Moment hierarchy for the transverse-field Ising antiferromagnet on the bilayer breathing kagome lattice, J = (1, 0.5, 0.8), h = 1.5

Spins 1/2 with Pauli matrices X, Y, Z sit on the infinite bilayer breathing kagome lattice. Its 2D cell has six sites (A1 to A6), and A2(1,−1) is A2 shifted by (1,−1) cells. Each cell's 15 bonds form three symmetry classes:
class 1, J₁ = 1: A1–A2, A1–A3, A2–A3, A4–A5, A4–A6, A5–A6 (in a layer, making triangles)
class 2, J₂ = 0.5: A1–A2(1,−1), A1–A3(0,−1), A2–A3(−1,0), A4–A5(0,−1), A4–A6(1,−1), A5–A6(1,0) (in a layer, making triangles)
class 3, J₃ = 0.8: A1–A4, A2–A6, A3–A5 (rungs, making dimers)
H = Σ J ZᵢZⱼ − h Σ Xᵢ counts each bond once, with h = 1.5. Bound the ground-state energy per site, e.

Bounds and proved ranges are rounded outwards (lower ends down, upper ends up), and a tiny safety margin can shift even round values. Gaps and percentages come from the printed numbers.

Let z₁, z₂, z₃ be the means of ⟨ZZ⟩ over each class and x that of ⟨X⟩ over the sites. Then e = z₁ + 0.5 z₂ + 0.4 z₃ − 1.5 x. A site's X term anticommutes with its half of its bonds, of norm 1.9. Their squares add, so e ≥ −√(1.5² + 1.9²) ≥ −2.4208.

Any state bounds e from above. These repeat a unit along the given cell vectors, perhaps with commuting or disjoint gates on top, so that interval arithmetic can evaluate them on the infinite lattice.
optimized unit | repeated by | e ≤
six unentangled spins | (1,0) (0,1) | −1.5935
six spins with 15 commuting gates exp(−iθSᶻSᶻ), one a bond, in local axes | (1,0) (0,1) | −1.6920
one 12-site cluster | (1,0) (1,−2) | −1.6974
one 12-site cluster joined by four 3-site gates | (1,0) (1,−2) | −1.7207

The matrix ⟨P†Q⟩ over any list of operators is positive semidefinite in every state. A ground state averaged over symmetries keeps its energy, so entries can be equated under translations and 12 point operations, and many vanish or coincide by spin symmetries and time reversal. Optimizing over the remaining entries, or moments, is a semidefinite program, whose dual certificate is verified in interval arithmetic. The list is centred on A1, with 1 included, and reach is the sum of an operator's sites' distances from the centre, in bonds. For example, with A1, A2, A3(0,−1), A4 as sites 0 to 3, the matrix's real part includes
P \ Q | Z₀ | Z₁ | Z₂ | Z₃ | iY₀
Z₀ | 1 | z₁ | z₂ | z₃ | x
Z₁ | z₁ | 1 | ⟨Z₁Z₂⟩ | ⟨Z₁Z₃⟩ | 0
Z₂ | z₂ | ⟨Z₁Z₂⟩ | 1 | ⟨Z₂Z₃⟩ | 0
Z₃ | z₃ | ⟨Z₁Z₃⟩ | ⟨Z₂Z₃⟩ | 1 | 0
iY₀ | x | 0 | 0 | 0 | 1

rung | operators added (how many) | moments | e ≥ | relative gap to −1.7207 | uncertified z₁, z₂, z₃, x | seconds
1 | X, Y, Z to reach 1 (18); H's own bond strings to reach 1 (5) | 32 | −1.8117 | 5.3% | −0.30, −0.27, −0.53, 0.78 | <0.1
2 | X, Y, Z to reach 3 (120); H's own bond strings to reach 6 (75) | 548 | −1.7734 | 3.1% | −0.29, −0.24, −0.49, 0.78 | 0.6
3 | other Pauli strings on bonds to reach 2 (56) | 1264 | −1.7456 | 1.4% | −0.24, −0.20, −0.41, 0.83 | 2
4 | X, Y, Z to reach 5 (336); H's own bond strings to reach 8 (147); other Pauli strings on bonds to reach 4 (232) | 4440 | −1.7405 | 1.2% | −0.24, −0.19, −0.39, 0.84 | 62

Starting from rung 3's −1.7456, each group of operators is either dropped or extended by one shell, and the extensions' gains were used to choose rung 4:
operators | e ≥ if dropped | next reach (how many) | moments | e ≥ if extended
X, Y, Z | −1.7767 | 4 (216) | 1719 | −1.7448
H's own bond strings | −1.7507 | 7 (125) | 1608 | −1.7456
other Pauli strings on bonds | −1.7734 | 3 (184) | 2358 | −1.7412
Dropping X, Y, Z costs most, 0.0311 or 125% of that rung's gap. Of the extensions that were run, that of other Pauli strings on bonds gains most, 0.0044 or 18% of that rung's gap.

Rung 4 raises the −2.4208 found by hand to −1.7405, with a separate certificate that isn't printed. So −1.7405 ≤ e ≤ −1.7207, which is 0.1272 to 0.1470 below the unentangled state's −1.5935. Minimizing and maximizing a mean under rung 3 and e ≤ −1.7207 bounds it too.
symmetry-averaged mean | rung 4, uncertified | best trial state | proved range
z₁ | −0.235 | −0.216 | −0.296 to −0.159
z₂ | −0.185 | −0.127 | −0.279 to −0.076
z₃ | −0.390 | −0.329 | not run
x | 0.838 | 0.873 | 0.718 to 0.921
ZZ on A1–A5 (2 steps) | 0.164 | not run | 0.057 to 0.269
ZZ on A1–A5(0,−1) (2 steps) | 0.143 | not run | 0.019 to 0.268
ZZ on A1–A1(1,0) (3 steps) | −0.043 | not run | −0.386 to 0.348
ZZ on A1–A5(−1,0) (3 steps) | −0.064 | not run | not run
ZZ on A1–A4(1,0) (4 steps) | 0.041 | not run | not run

At other values of h, rung 3 and a state with commuting gates, its repeating unit and angles chosen afresh for each row, give these bounds, beside the rung's uncertified means:
h | e ≥ | e ≤ | relative gap | z₁ | z₂ | z₃ | x | ZZ on A1–A5
0 | −0.9001 | −0.8999 | 0.022% | −0.33 | −0.33 | −1.00 | 0.00 | 0.33
0.5 | −1.0557 | −1.0231 | 3.2% | −0.32 | −0.32 | −0.79 | 0.51 | 0.32
1 | −1.3621 | −1.3012 | 4.7% | −0.29 | −0.27 | −0.59 | 0.70 | 0.26
2 | −2.1822 | −2.1562 | 1.2% | −0.19 | −0.14 | −0.27 | 0.91 | 0.11
2.5 | −2.6456 | −2.6313 | 0.54% | −0.16 | −0.10 | −0.20 | 0.94 | 0.07
3.5 | −3.6049 | −3.5991 | 0.16% | −0.12 | −0.07 | −0.13 | 0.97 | 0.04